A bulk donor with uniaxial chiral spin–orbit coupling, in a Zeeman field

In effective atomic units, H = ½p² + 0.6(σ_xp_x + σ_yp_y) + σ_zp_z − 0.2σ_z − 1/r, with Pauli matrices σ. Enclose E, the lowest level with J_z = L_z + σ_z/2 = 1/2, in the 3D continuum.

Bounds are rounded outwards (lower ones down, upper ones up). Gaps and percentages come from the printed numbers.

Without the attraction, H₀ has the lowest band ½p² − √((0.6p_x)² + (0.6p_y)² + (p_z − 0.2)²). At its minimum the spin lies along the field, and the energy is E₀ = −1²/2 − 0.2 = −0.7.

Absorbing the coupling into a matrix gauge field costs at most (0.36 + 0.36 + 1)/2, so the diamagnetic inequality gives E ≥ −0.5 − 0.86 − 0.2 = −1.56. Giving 0.245p² to the attraction puts its lowest level in this sector, n = 1, at −0.5/0.49. Then the band of H₀ − 0.245p² starts at −1²/1.02 − 0.2 = −301/255. Together, E ≥ −2.2009. From above, the trial function e^(−λr) with nℓ, m, spin = 1s, 0, ↑ has ⟨H⟩ = 0.5λ² − λ − 0.2, and λ = 1 gives E ≤ −0.7.

To prove E ≥ ε, show that H − ε has no negative eigenvalue. For a share t of the kinetic energy, write H − ε = [t(p² + λ²)/2 − 1/r] + W. The bracket is diagonal in the Sturmians, which are Coulomb functions with the common exponent λ and ⟨1/r⟩ = 1, here times i^ℓ. Its entries are tλn − 1, with n = radial nodes + ℓ + 1, so only the first few are negative. If W ≥ 0, then W ≥ WP(PWP)⁻¹PW for any projector P (Aronszajn), and with P on a few Sturmians that leaves a finite matrix. For one function φ, with w = ⟨s, Wφ⟩ on each Sturmian s, the determinant changes sign, so that one negative eigenvalue is lifted, if ⟨φ, Wφ⟩ + Σw²/(tλn − 1) < 0. Sturmians left out of a table have w = 0.

Take t = 0.38, λ = 1.8 and ε = −1.68. Then the band of H₀ − 0.19p² starts at −1²/1.24 − 0.2 = −156/155. That is at least ε + tλ²/2 = −1.0644, so W ≥ 0. For the single Sturmian φ with nℓ, m, spin = 1s, 0, ↑,
  Wφ = [1.116/r + 0.06 + 0.6(σ_xp_x + σ_yp_y) + σ_zp_z − 0.2σ_z]φ.
The table has each operator's element between s and φ at λ = 1. By scaling, w is their sum with the weights 0.06/1.8 ≈ 0.033333, 0.6, 1 and −0.2/1.8 ≈ −0.11111, plus 1.116 for s = φ.
s (nℓ, m, spin) | overlap | σ_xp_x + σ_yp_y | σ_zp_z | σ_z | w | tλn − 1 | w²/(tλn − 1)
1s, 0, ↑ | 1 | 0 | 0 | 1 | 1.038 | −0.316 | −3.410
2s, 0, ↑ | −√2/2 | 0 | 0 | −√2/2 | 0.05500 | 0.368 | 0.0082
2p, 1, ↓ | 0 | −1 | 0 | 0 | −0.6000 | 0.368 | 0.9783
2p, 0, ↑ | 0 | 0 | √2/2 | 0 | 0.7071 | 0.368 | 1.359
The last column and ⟨φ, Wφ⟩ = 1.038 add up to −0.027 < 0. That lifts the bracket's only negative entry, so E ≥ −1.68.

A mixture φ = Σ c·s does better, at t = 0.41, λ = 1.3 and ε = −1.43. Then the band of H₀ − 0.205p² starts at −1²/1.18 − 0.2 = −309/295. That covers ε + tλ²/2 = −1.08355. With ⟨X⟩ for ⟨s, Xφ⟩ at λ = 1.3,
  w = ⟨s, Wφ⟩ = 0.767·n·c + 0.585⟨1⟩ + 0.6⟨σ_xp_x + σ_yp_y⟩ + ⟨σ_zp_z⟩ − 0.2⟨σ_z⟩.
s (nℓ, m, spin) | c | ⟨1⟩ | ⟨σ_xp_x + σ_yp_y⟩ | ⟨σ_zp_z⟩ | ⟨σ_z⟩ | w | tλn − 1 | w²/(tλn − 1)
1s, 0, ↑ | 10 | 7.148 | −2.000 | −2.121 | 7.148 | 7.101 | −0.467 | −108.0
2s, 0, ↑ | 1 | −3.9008 | 0 | 0 | −3.9008 | 0.03219 | 0.066 | 0.016
2p, 1, ↓ | 2 | 3.077 | −10.00 | 0 | −3.077 | −0.5166 | 0.066 | 4.044
2p, 0, ↑ | −3 | −4.615 | 0 | 7.071 | −4.615 | 0.6922 | 0.066 | 7.260
3s, 0, ↑ | 0 | −0.9421 | 1.155 | 1.225 | −0.9421 | 1.555 | 0.599 | 4.037
3p, 1, ↓ | 0 | −1.538 | −1.414 | 0 | 1.538 | −2.056 | 0.599 | 7.057
3p, 0, ↑ | 0 | 2.308 | 0 | 1.000 | 2.308 | 1.889 | 0.599 | 5.957
3d, 1, ↓ | 0 | 0 | 4.2426 | −2.0000 | 0 | 0.5456 | 0.599 | 0.50
3d, 0, ↑ | 0 | 0 | 1.633 | −3.464 | 0 | −2.484 | 0.599 | 10.30
Here Σ cw = 67.93 and the last column sums to −68.83. Their total is negative, so E ≥ −1.43.

Now P takes all Sturmians with n ≤ N. The upper bound is Rayleigh–Ritz's in the same shells, with its own λ, and both are checked in interval arithmetic.
N | functions | λ | t | lower | upper | gap/binding | seconds, given λ
1 | 1 | 1.7 | 0.41 | −1.65 | −0.70 | 1.6 | 0.009
2 | 4 | 1.6 | 0.33 | −1.383 | −1.210 | 0.29 | 0.009
3 | 9 | 1.6 | 0.307 | −1.317 | −1.275 | 0.070 | 0.01
5 | 25 | 1.6 | 0.299 | −1.29765 | −1.29620 | 0.0024 | 0.01
7 | 49 | 1.6 | 0.299 | −1.297071 | −1.297026 | 7.5e-5 | 0.02
10 | 100 | 1.6 | 0.299 | −1.29705395 | −1.29705374 | 3.5e-7 | 0.03
The binding energy obeys 0.59705374 ≤ E₀ − E ≤ 0.59705395, and relative gaps use its lower end. The earlier lower bounds fall short of the best upper one by 44% (diamagnetic inequality), 151% (shared kinetic energy), 64% (one-function projection) and 22% (mixture).

Perturbation theory from −1/2 adds −0.2 at first order, and −0.86 (ℓ = 1) at second order. Its total, −1.560, is below the best lower bound by 44% of the binding energy.

Keeping only the lowest angular momenta, at N = 7 and the same λ, with t searched afresh:
max ℓ | its weight in ψ at N = 10 (uncertified) | lower | upper
0 | 0.5811 | −1.63 | −0.69
1 | 0.3419 | −1.361 | −1.233
2 | 0.0626 | −1.311 | −1.283
3 | 0.0123 | −1.2987 | −1.2950
4 | 0.0018 | −1.29729 | −1.29670

The best Ritz function's moments (uncertified), with the first trial's in brackets, are ⟨1/r⟩ ≈ 1.14 (1.00), ⟨r⟩ ≈ 1.29 (1.50), ⟨σ_xp_x + σ_yp_y⟩ ≈ −0.367 (0), ⟨σ_zp_z⟩ ≈ −0.874 (0) and ⟨σ_z⟩ ≈ 0.903 (1.00).

Other levels, bounded the same way:
sector | level | lower | upper | level − E ≥ | ≤
J_z = −1/2 | 1 | −0.98743 | −0.98741 | 0.30962 | 0.30965
J_z = 3/2 | 1 | −0.86415 | −0.86414 | 0.43290 | 0.43292
J_z = −3/2 | 1 | −0.77695 | −0.77675 | 0.52010 | 0.52031

The sector's lowest level of H + gσ_z is concave in g, and its slope is the mean ⟨σ_z⟩. So the chords between lower bounds at ±g and E ≤ −1.29705374 enclose that mean.
g | lower at g | lower at −g | mean ≥ | ≤
0.06 | −1.24333719 | −1.35161451 | 0.895 | 0.910
0.006 | −1.29164079 | −1.30247551 | 0.9021 | 0.9037
0.0006 | −1.29651227 | −1.29759574 | 0.90245 | 0.90334